³²S in the d5/2–s1/2–d3/2 shell model with a surface delta force

³²S is modelled as eight protons and eight neutrons outside an inert ¹⁶O core, in the finite basis of the orbits 0d5/2, 1s1/2 and 0d3/2 at ε = 0, 0.9 and 5.1 MeV. They interact only through the surface delta force −4πA δ(Ω₁₂), with all radial integrals set to 1 and A = 1.5 MeV for pairs of isospin 0 and 1 MeV for isospin 1. Bound the ground-state energy E, the lowest of 28,503 levels.

After allowing for any numerical error, bounds are rounded outwards (lower ones down, upper ones up). Gaps come from the printed numbers, and each set of other percentages is rounded to sum to 100%, counting any unlisted rest.

Diagonal elements of the interaction V, in MeV:
d5/2–d5/2, J = 0…5: −3.00, −2.44, −0.69, −1.37, −0.29, −2.14
d5/2–s1/2, J = 2, 3: −1.20, −3.00 (T = 0) and −1.20, 0 (T = 1)
d5/2–d3/2, J = 1…4: −5.40, −2.14, −1.11, −2.14 (T = 0) and 0, −0.34, 0, −1.14 (T = 1)
s1/2–s1/2, J = 0, 1: −1.00, −1.50
s1/2–d3/2, J = 1, 2: −3.00, −1.80 (T = 0) and 0, −0.80 (T = 1)
d3/2–d3/2, J = 0…3: −2.00, −1.80, −0.40, −1.80
Between J = 0 pairs in d5/2, s1/2, d3/2, V ≈ [−3.00, −1.73, −2.45; −1.73, −1.00, −1.41; −2.45, −1.41, −2.00].

Average over all determinants of protons (d5/2)⁶ (s1/2)², neutrons (d5/2)⁶ (s1/2)². Pair counts times means of the unrounded V, isospin 0 then 1, are 21·(−1.92857) + 45·(−0.60000) for d5/2–d5/2, 12·(−2.25000) + 36·(−0.50000) for d5/2–s1/2 and 3·(−1.50000) + 3·(−1.00000) for s1/2–s1/2. With Σε = 3.6, this centroid gives E ≤ −116.39.

H is the sum over 120 pairs of V + (ε₁ + ε₂)/15, whose lowest eigenvalues, with their (J, T), are at least −8.758 (1, 0), −5.769 (0, 1), −5.054 (3, 0), −4.851 (2, 0), −4.717 (1, 0) and −3.216 (2, 1). So E ≥ 120·(−8.758) ≥ −1050.96. By Yang's bound one pair state holds at most 16·10/(2·24) = 10/3 pairs, so filling the multiplets gives E ≥ 10·(−8.758) + 10·(−5.769) + (70/3)·(−5.054) + (50/3)·(−4.851) + 10·(−4.717) + 50·(−3.216) ≥ −552.02.

Minimizing ⟨H⟩ over two-body density matrices that obey necessary conditions gives a lower bound. Coupled to good angular momentum, the matrix has 63 entries. D, Q and G require ⟨O†O⟩ ≥ 0 for O = aa, a†a† and a†a, and T1 and T2 require ⟨O†O + OO†⟩ ≥ 0 for a†a†a† and a†a†a, in blocks labelled by the rank and isospin of O. Where a row's optimum clearly violates a block not yet imposed, one is named.
conditions | blocks, largest size | E ≥ | gap | violated eigenvalue | time
D | 10, 5 | −1050.86 | 6958% | G(0, 1): −9.6 | 30 ms
DQ | 20, 5 | −312.90 | 1384% | G(0, 1): −2.0 | 50 ms
DG | 22, 8 | −142.98 | 101% | Q(2, 1): −0.24 | 80 ms
DQG | 32, 8 | −138.49 | 67% | T2(3/2, 1/2): −0.18 | 90 ms
+T1 | 45, 22 | −138.49 | 67% | T2(5/2, 1/2): −0.17 | 0.2 s
+T2 | 60, 66 | −132.41 | 21% | – | 1 s
From above, Hartree–Fock (0.1 s) gives −121.12 and diagonalization (28,503 states, 3 s) gives −129.63. So −132.41 ≤ E ≤ −129.63 MeV, with the lower bound from the +T2 row, whose own certificate isn't printed. Gaps to that upper bound are shares of 13.24 MeV, the trial state's gain below the centroid.

In the trial state, the DQG certificate's squares make up its gap of 8.86 MeV (G 81%, Q 19%). Of its 12 G blocks, these matter most. Listed, from unrounded values, are the lowest eigenvalue at the DQ optimum, the MeV lost if the block is dropped, its squares' value in the trial state, and the main transitions in its leading square.
block | eigenvalue | loss | value | transitions
(0, 1) | −2.03 | 17 | 0.08 | 53% d5/2→d5/2, 40% d3/2→d3/2, 7% s1/2→s1/2
(1, 0) | −2.03 | 12 | 0.27 | 76% d5/2→d5/2, 19% d3/2→d3/2, 5% s1/2→s1/2
(2, 1) | −2.03 | 7.9 | 1.87 | 28% s1/2→d5/2, 25% d3/2→d5/2, 23% d3/2→s1/2
(1, 1) | −0.52 | 6.2 | 1.57 | 36% d3/2→d5/2, 25% d5/2→d5/2, 18% d5/2→d3/2
(3, 0) | −2.02 | 1.9 | 0.76 | 38% d3/2→d5/2, 33% d5/2→d5/2, 15% d3/2→d3/2
(2, 0) | −1.95 | 1.1 | 0.60 | 45% s1/2→d5/2, 29% d5/2→s1/2, 17% d3/2→s1/2
(3, 1) | −0.58 | 0.99 | 1.99 | 34% s1/2→d5/2, 26% d5/2→d5/2, 24% d5/2→s1/2

The orbits' occupations (uncertified), and the number of pairs in the fullest J = 0 isotriplet, with I the total spin:
optimum | d5/2 | s1/2 | d3/2 | pairs | ⟨I²⟩
DQ | 8.13 | 2.75 | 5.12 | 1.13 | −217.7
DQG | 8.67 | 2.66 | 4.67 | 2.38 | 0.1
+T1 | 8.67 | 2.67 | 4.66 | 2.38 | 0.1
+T2 | 9.35 | 2.98 | 3.67 | 2.50 | 1.3
Hartree–Fock | 9.39 | 2.73 | 3.88 | 2.16 | 24.5
diagonalization | 9.22 | 2.78 | 4.00 | 2.84 | 0.0

With ⟨H⟩ ≤ −129.63 added, the last rung proves that the lowest state has, on average, 8.10 to 10.77 nucleons in d5/2, 1.68 to 3.72 in s1/2 and 2.07 to 5.09 in d3/2. So d5/2 holds at least 1.23 fewer than the 12 of simple filling.